Confining the equilibrium size of ¹A₁g in two electrons on six charges 1/3 (regular octahedron)

Two electrons move in the continuum around fixed point charges: X(1) and X(2) are the poles of a regular octahedron with every edge R, and X(3), X(4), X(5) and X(6) go round its equator. In atomic units Ĥ = h₁ + h₂ + 1/r₁₂ + C/R, with h = −∇²/2 − (1/3)/r_X(1) − (1/3)/r_X(2) − (1/3)/r_X(3) − (1/3)/r_X(4) − (1/3)/r_X(5) − (1/3)/r_X(6). Here C/R is the centres' exact repulsion, so C is 12·(1/9)/1 + 3·(1/9)/1.414 ≈ 1.569. The point group is Oh, with X(1) at (0, 0.71, 0)R and the others placed by symmetry. E(R) is the lowest level in ¹A₁g (totally symmetric). Where is its minimum, with the shape held fixed?

Bounds are rounded outwards (lower ones down, upper ones up), C is rounded down in the bound for small R, and each chord's constant term comes from its rounded slope. Gaps and percentages come from the printed numbers, and the gaps are rounded up.

At each size, h is replaced by certified lower bounds on its levels, and 1/r₁₂ by the smaller (Q r₁₂ Q)⁻¹ on a set Q of orbital pairs. That is Bazley's lower bound on E, and it also gives a ρ below the next level. A normalized ψ of K correlated Gaussians gives the upper bound λ, with residual r = (Ĥ − λ)ψ. For a shift c that makes Ĥ + c positive, (Ĥ − E)(Ĥ − ρ)/(Ĥ + c) ≥ 0. This weighted form of Temple's inequality puts E within the gap μ(ρ + c)/(ρ − λ) of λ, for a certified μ ≥ ⟨r|(Ĥ + c)⁻¹|r⟩, rounded up far enough to cover the rounding of λ. An uncertified scan with a small basis locates the well and guides the choice of sizes. At R = 2.12, where ρ = −0.212 and c = 1.51:

K | λ | weighted gap
8 | −0.44389 | 0.000441·1.298/0.23189 ≤ 0.00247
16 | −0.444037 | 5.65×10⁻⁵·1.298/0.232037 ≤ 0.000317
32 | −0.4440574 | 3.24×10⁻⁶·1.298/0.2320574 ≤ 0.0000182
64 | −0.44405852 | 2.25×10⁻⁷·1.298/0.23205852 ≤ 0.00000126

The well's lowest upper bound is U = −0.44405852, at R = 2.12. Other sizes, each with its own c, can do with fewer Gaussians where they lie well above that:

R | Bazley | ρ | K | λ | weighted gap | best lower bound L | seconds
0.6 | 0.4123 | 0.952 | 8 | 0.43813 | 0.00110·3.437/0.51387 ≤ 0.00736 | 0.43077 | 13
1.4 | −0.4048 | −0.066 | 8 | −0.38754 | 0.000652·1.764/0.32154 ≤ 0.00358 | −0.39112 | 16
1.95 | −0.4527 | −0.193 | 32 | −0.4423498 | 3.14×10⁻⁶·1.393/0.2493498 ≤ 0.0000176 | −0.4423674 | 59
2.078 | −0.4532 | −0.207 | 64 | −0.44399433 | 2.41×10⁻⁷·1.328/0.23699433 ≤ 0.00000136 | −0.44399569 | 190
2.102 | −0.4533 | −0.210 | 64 | −0.44405640 | 3.11×10⁻⁷·1.314/0.23405640 ≤ 0.00000175 | −0.44405815 | 210
2.12 | −0.4531 | −0.212 | 64 | −0.44405852 | 2.25×10⁻⁷·1.298/0.23205852 ≤ 0.00000126 | −0.44405978 | 200
2.123 | −0.4529 | −0.212 | 64 | −0.44405529 | 2.40×10⁻⁷·1.299/0.23205529 ≤ 0.00000135 | −0.44405664 | 200
2.16 | −0.4532 | −0.255 | 64 | −0.44393516 | 2.55×10⁻⁷·1.249/0.18893516 ≤ 0.00000169 | −0.44393685 | 210
2.38 | −0.4483 | −0.270 | 16 | −0.440683 | 3.96×10⁻⁵·1.161/0.170683 ≤ 0.000270 | −0.440953 | 27
4 | −0.3793 | −0.284 | 8 | −0.37585 | 0.000378·0.644/0.09185 ≤ 0.00266 | −0.37851 | 12
8.5 | −0.2479 | −0.247 | 8 | −0.24733 | 0.000489·0.339/0.00033 ≤ 0.50234 | −0.2479 | 12
18 | −0.1624 | −0.162 | 8 | −0.16164 | no bound | −0.1624 | 10

Scaling lengths by R turns R²Ĥ into a kinetic energy plus R times a fixed potential, so R²E is concave and lies above its chords. Between sizes a and b, R²(E − U) is therefore at least its own chord less |U|(R − a)(b − R). Give each size with L > U the reach w = R√((L − U)/|U|), rounded down. By Cauchy–Schwarz, E stays above U between two sizes whose reaches add up to more than the step between them:

R | L − U | w | w + next w, against the step
0.6 | 0.87482852 | 0.842 | 1.325 > 0.8
1.4 | 0.05293852 | 0.483 | 0.603 > 0.55
1.95 | 0.00169112 | 0.12 | 0.1447 > 0.128
2.078 | 0.00006283 | 0.0247 | 0.02661 > 0.024
2.102 | 0.00000037 | 0.00191 | —
2.12 | −0.00000126 | no reach | —
2.123 | 0.00000188 | 0.00436 | 0.04006 > 0.037
2.16 | 0.00012167 | 0.0357 | 0.2347 > 0.22
2.38 | 0.00310552 | 0.199 | 1.729 > 1.62
4 | 0.06554852 | 1.53 | 7.17 > 4.5
8.5 | 0.19615852 | 5.64 | 19.94 > 9.5
18 | 0.28165852 | 14.3 | —

For small R, uniting the centres and dropping the electrons' repulsion (1s², charge 2) gives E ≥ −4 + 1.569/R, which is at least −0.08 up to R = 0.4. Its reach there is 0.362, and 1.204 > 0.2 joins it to R = 0.6. For large R, the lowest level of h is above −0.1515 at R = 18 and never falls on stretching (Lieb and Simon), so from there on E ≥ −0.3030 > U. Over all R, then, E is lowest between R = 2.102 and 2.123 (±0.50%). The chords there, rounded down to R²E ≥ 1.97968520 − 1.87522051R and 1.98860548 − 1.87942819R, keep E above −0.4440671 and −0.4440598, so that minimum is in [−0.4440671, −0.44405852]. The minimum is between 0.33294740 and 0.3329560 below separated centres with one 1s electron on a charge 1/3 and one 1s electron on another charge 1/3 (−1/18 − 1/18 = −1/9), a depth known to ±0.0013%. Other ways of breaking up, or of changing shape, may lie lower. Bazley's bounds alone first exceed U at R = 1.4 and 4, going outwards.